Ground-state bootstrap of a soft mode with two components

On the whole of ℝ², with ħ = 1, H = ½(p_x² + p_y²) + V and
  V = (x² + y²) + 0.5(x² + y²)² + 0.5x²y² + 0.5(x² + y²)³ + 2xy.
Bound the ground energy E₀ on both sides.

Bounds, including derived ones, are rounded outwards (lower ones down, upper ones up). Widths, growth factors and percentages come from the printed numbers, and keep two significant digits.

Expanded, V = 0.5x⁶ + 1.5x⁴y² + 1.5x²y⁴ + 0.5y⁶ + 0.5x⁴ + 1.5x²y² + 0.5y⁴ + x² + 2xy + y². The ground state is invariant under (x, y) → (−x, −y) and (x, y) → (y, x). The partial derivatives of V are
  V_x = 3x⁵ + 6x³y² + 3xy⁴ + 2x³ + 3xy² + 2x + 2y
  V_y = 3x⁴y + 6x²y³ + 3y⁵ + 3x²y + 2y³ + 2x + 2y
Stationarity, ⟨[H, O]⟩ = 0, gives
  O = xp_x: ⟨p_x²⟩ = 3⟨x⁶⟩ + 6⟨x⁴y²⟩ + 3⟨x²y⁴⟩ + 2⟨x⁴⟩ + 3⟨x²y²⟩ + 2⟨x²⟩ + 2⟨xy⟩
So E₀ = ⟨ε⟩, with ε = 2x⁶ + 6x⁴y² + 6x²y⁴ + 2y⁶ + 1.5x⁴ + 4.5x²y² + 1.5y⁴ + 2x² + 4xy + 2y².

Every state has ⟨O†O⟩ ≥ 0, and the ground state also has ⟨O†[H, O]⟩ ≥ 0, as O cannot lower its energy. For O = ∂_x + W, with a polynomial W, these are ⟨P⟩ ≥ 0 and ⟨N⟩ ≥ 0, where
  P = xV_x + W² − W_x, N = ½V_xx − 2WV_x + 0.5|∇W|², and likewise in the other variables.

From below:
  O = ∂_x + 1.9x + 0.49y + 0.57x³ − 0.06x²y + 0.65xy² − 0.19y³: P₁ = 3.3249x⁶ − 0.0684x⁵y + 6.7446x⁴y² − 0.2946x³y³ + 3.4453x²y⁴ − 0.247xy⁵ + 0.0361y⁶ + 4.166x⁴ + 0.3306x³y + 5.4112x²y² − 0.085xy³ − 0.1862y⁴ + 3.9x² + 3.982xy − 0.4099y² − 1.9
  O = ∂_y + 0.49x + 1.9y − 0.19x³ + 0.65x²y − 0.06xy² + 0.57y³: P₂ = 0.0361x⁶ − 0.247x⁵y + 3.4453x⁴y² − 0.2946x³y³ + 6.7446x²y⁴ − 0.0684xy⁵ + 3.3249y⁶ − 0.1862x⁴ − 0.085x³y + 5.4112x²y² + 0.3306xy³ + 4.166y⁴ − 0.4099x² + 3.982xy + 3.9y² − 1.9
  ε − 0.506P₁ − 0.506P₂ = 0.299334x⁶ + 0.1595924x⁵y + 0.8439106x⁴y² + 0.2981352x³y³ + 0.8439106x²y⁴ + 0.1595924xy⁵ + 0.299334y⁶ − 0.5137788x⁴ − 0.1242736x³y − 0.9761344x²y² − 0.1242736xy³ − 0.5137788y⁴ + 0.2340094x² − 0.029784xy + 0.2340094y² + 1.9228
This equals 1.9228 + vᵀGv, where the positive pivots of G's Gaussian elimination show that it is a sum of squares:
  v = (y³, xy², x²y, x³, y, x), G = [0.299334, 0.0797962, 0.253, −0.013, −0.2568894, 0.0156; 0.0797962, 0.3379106, 0.1620676, 0.253, −0.0777368, −0.244; 0.253, 0.1620676, 0.3379106, 0.0797962, −0.2440672, −0.0778; −0.013, 0.253, 0.0797962, 0.299334, 0.0156632, −0.2568894; −0.2568894, −0.0777368, −0.2440672, 0.0156632, 0.2340094, −0.014892; 0.0156, −0.244, −0.0778, −0.2568894, −0.014892, 0.2340094], pivots ≈ 0.30, 0.32, 0.096, 0.089, 0.0044, 0.0013
Hence E₀ ≥ 1.9228.

From above:
  O = ∂_x + 3.2x: N₃ = −19.2x⁶ − 38.4x⁴y² − 19.2x²y⁴ − 5.3x⁴ − 10.2x²y² + 1.5y⁴ − 9.8x² − 12.8xy + 1.5y² + 6.12
  O = ∂_y + 3.2y: N₄ = −19.2x⁴y² − 38.4x²y⁴ − 19.2y⁶ + 1.5x⁴ − 10.2x²y² − 5.3y⁴ + 1.5x² − 12.8xy − 9.8y² + 6.12
  −ε − 0.17N₃ − 0.17N₄ = 1.264x⁶ + 3.792x⁴y² + 3.792x²y⁴ + 1.264y⁶ − 0.854x⁴ − 1.032x²y² − 0.854y⁴ − 0.589x² + 0.352xy − 0.589y² − 2.0808
This equals −2.56 + Σ vᵀGv:
  v = (y², x², 1), G = [1.106, 0.954, −0.7065; 0.954, 0.856, −0.6215; −0.7065, −0.6215, 0.4792], pivots ≈ 1.1, 0.033, 0.023
  v = (y³, x²y, x³, y, x), G = [1.264, 1.896, 0, −0.98, 0; 1.896, 3.792, 0, −1.47, 0.248; 0, 0, 1.264, −0.248, −0.855; −0.98, −1.47, −0.248, 0.824, 0.176; 0, 0.248, −0.855, 0.176, 0.654], pivots ≈ 1.3, 0.95, 1.3, 0.016, 0.0064
Hence E₀ ≤ 2.56.

Give weight 1 to x and y and weight 3 to each momentum. Both conditions, for all O up to a total weight, and stationarity, for products of two such O, form a semidefinite program in the moments. Its least and greatest ⟨H⟩ bound E₀, and its duals are checked exactly. The width between the bounds is relative to the zero-point energy, E₀ − min V ≈ 1.96.

constraints | free moments | lower | upper | width | seconds
⟨V⟩ with position moments only | 9 | −0.0001 | none | — | 0.03
weight 3, without ⟨O†[H, O]⟩ ≥ 0 | 9 | 1.928 | none | — | 0.03
weight 3 (12 operators) | 12 | 1.928 | 2.21 | 0.14 | 0.06
weight 4 (21 operators) | 21 | 1.949 | 1.9644 | 0.0079 | 0.1
weight 5 (33 operators) | 31 | 1.96008 | 1.96060 | 2.7×10⁻⁴ | 0.2
weight 6 (51 operators) | 42 | 1.9603284 | 1.9603412 | 6.5×10⁻⁶ | 0.4
weight 7 (75 operators) | 57 | 1.96033400 | 1.96033401 | 5.1×10⁻⁹ | 1

Trial states give E₀ ≤ 1.999 (Hartree product) and E₀ ≤ 1.96033401 (44 oscillator states a variable). The bootstrap's upper bound passes the first at weight 4.

With constraints left out at weight 5, each bound's distance from the opposite end of the best interval, [1.96033400, 1.96033401], grows by the factor in brackets:

restriction | lower | upper
momenta appear in no product | 1.9577 (×10) | 2.19 (×860)
no O above weight 3 mixes variables | 1.9528 (×30) | 2.041 (×300)
⟨O†O⟩ only without momenta | 1.47 (×1900) | 1.998 (×140)
⟨O†[H, O]⟩ ≥ 0 only to weight 4, stationarity kept | 1.96008 (×1.0) | 1.9643 (×15)
⟨O†O⟩ only to weight 4 | 1.9543 (×24) | 1.9626 (×8.5)

The same constraints bound other means. The further columns are uncertified.

mean of | certified at weight 5 | a loose optimum at weight 3, without ⟨O†[H, O]⟩ ≥ 0 | Hartree product state
x² | [0.20913, 0.20938] | 0.21 | 0.20
xy | [−0.02980, −0.02960] | −0.028 | 0 within 10⁻⁴
x⁴ | [0.12048, 0.12070] | 0.13 | 0.11
p_x² | [1.24490, 1.24538] | 1.21 | 1.25

O = x − y − 0.09x³ + 0.13x²y − 0.13xy² + 0.09y³ has zero mean, ⟨O[H, O]⟩ ≤ 0.837 and ⟨O²⟩ ≥ 0.4038, so E₁ − E₀ ≤ 2.073 (diagonalization gives 2.070). The variance of x is at least 0.209, so the dipole sum rule makes its polarizability at least 4 × 0.209² ≥ 0.174. A Gaussian with variances 0.2 and 0.2 gives E₀ ≤ 2.0220, above the best upper bound by 3.1% of the zero-point energy.